Torsional levels of ethyl cyanate

Let φ be the C–C–O–C dihedral angle of ethyl cyanate (SMILES CCOC#N). In cm⁻¹, on 2π-periodic functions,

H = −(d/dφ)F(d/dφ) + V, F = 1.57 + 0.52 cos φ + 0.34 cos 2φ + 0.13 cos 3φ,
V = 282 + 77 cos φ + 96 cos 2φ + 251 cos 3φ + 7 cos 4φ − 10 cos 5φ.

V was fitted to MP2/def2-TZVP energies along a relaxed scan (rms error 4 cm⁻¹), and F to the inverse reduced moment of inertia; the rounded numbers define H. Let E₀ < E₁ < … be the levels whose states are even in φ. Bound the ground level E₀ and the spacings above it, and find what they prove about the shape of ethyl cyanate. All claims are about this model, not about experiment.

Bounds, including derived ones, the tabulated min U and any figure marked "at least" or "at most", are rounded outwards (lower ones down, upper ones up). Percentages come from the printed numbers.

Between 0° and 180°, V peaks at 0° (703.0) and 121° (448.2). The well at 66° has V = 0.878 and V″ = 2612.31, so its harmonic quantum is √(2·1.43785·2612.31) = 86.673 and its harmonic ground level 44.215. The well at 180° has V = 67.000 and V″ = 1590.00, so its harmonic quantum is √(2·1.26000·1590.00) = 63.299 and its harmonic ground level 98.650.

For any S(φ), Barta's inequality with exp S gives E₀ ≥ min U, where U = V − (FS′)′ − FS′². A cosine series S makes U a polynomial in cos φ, whose minimum is checked by Sturm's theorem.

S = 7.8 cos φ − 4.9 cos 2φ gives U ≈ 178.9 + 178.2 cos φ + 102.5 cos 2φ + 150.5 cos 3φ + 68.0 cos 4φ − 11.7 cos 5φ + 3.2 cos 6φ + 3.1 cos 7φ, with the minima 24.1 at 65° and 25.2 at 159°.

S = 7.779 cos φ − 5.6626 cos 2φ − 1.331 cos 3φ gives a U with the minima 43.348 at 59°, 43.349 at 74° and 43.752 at 180°.

S = 6.348 cos φ − 5.2477 cos 2φ − 1.76725 cos 3φ − 0.17087 cos 4φ + 0.03057 cos 5φ − 0.09774 cos 6φ gives a U with the minima 43.7527 at 53°, 43.7526 at 66°, 43.7528 at 79° and 43.7525 at 180°.

cosines in S | best min U found | distance to the upper bound 43.811458, relative to the zero-point energy 42.9 | time
1 | 0.8 | 100% | 70 ms
2 | 24.0 | 46% | 100 ms
3 | 43.34 | 1.1% | 200 ms
4 | 43.35 | 1.1% | 200 ms
6 | 43.752 | 0.14% | 400 ms
8 | 43.8037 | 0.018% | 600 ms
12 | 43.81099 | 0.0011% | 1.5 s

Excited levels need another argument. Keep cos mφ for m ≤ M. Within the omitted waves H ≥ 1.22m², and only the first 5 of them couple back, so a finite matrix bounds every level from below. That floor passes E₁ only from m ≈ √(98.19/1.22) = 9.0. The upper ends are Ritz values, and the results after this table use M = 32. Rows that would repeat the one above are left out.

M | E₀ | E₁ | time
4 | [−70, 103] | [−8, 133] | 6 ms
8 | [2, 49] | [24, 102] | 8 ms
12 | [40.7, 44.5] | [96.0, 98.4] | 10 ms
16 | [43.800, 43.824] | [98.1915, 98.1970] | 10 ms
20 | [43.8108, 43.8120] | [98.194850, 98.194876] | 20 ms
24 | [43.811456, 43.811460] | [98.194862, 98.194863] | 20 ms
28 | [43.811457, 43.811458] | [98.194862, 98.194863] | 20 ms

In this table Barta's bound with 4 cosines is passed at M = 16. The lowest harmonic level, 44.215, is too high by at least 0.40.

With E₁ in [98.194862, 98.194863], the spacing E₁ − E₀ is 54.383 to 54.384. The same truncation works in the other sector, where the bounds are subtracted before rounding. Among sin mφ, the lowest level is at most 5×10⁻⁹ above E₀. E₀ is about 404.4 below the lowest peak, at 121°.

Which levels belong to the well at 180°? A Ritz vector's residual, over the certified distance to the neighbouring levels, bounds the error in any probability (Davis–Kahan), here by 8×10⁻⁶. The weights from 121° to 180°, with its symmetric images, are:

level | energy | weight
E₀ | [43.811457, 43.811458] | ≤ 0.001
E₁ | [98.194862, 98.194863] | ≥ 0.999

So E₁ is the first of these levels to lie mostly in that range, and it is below the well's rim, 448.2. That conformer of ethyl cyanate is 54.383 to 54.384 cm⁻¹ above the ground level. Against the well at 66°, the minima alone would say 66.12, and the harmonic levels 54.44.

Gaps and ratios use the printed bounds unless stated. Intermediate decimals and uncertified values are each rounded from full precision, but the harmonic levels and the differences between wells use the printed ones.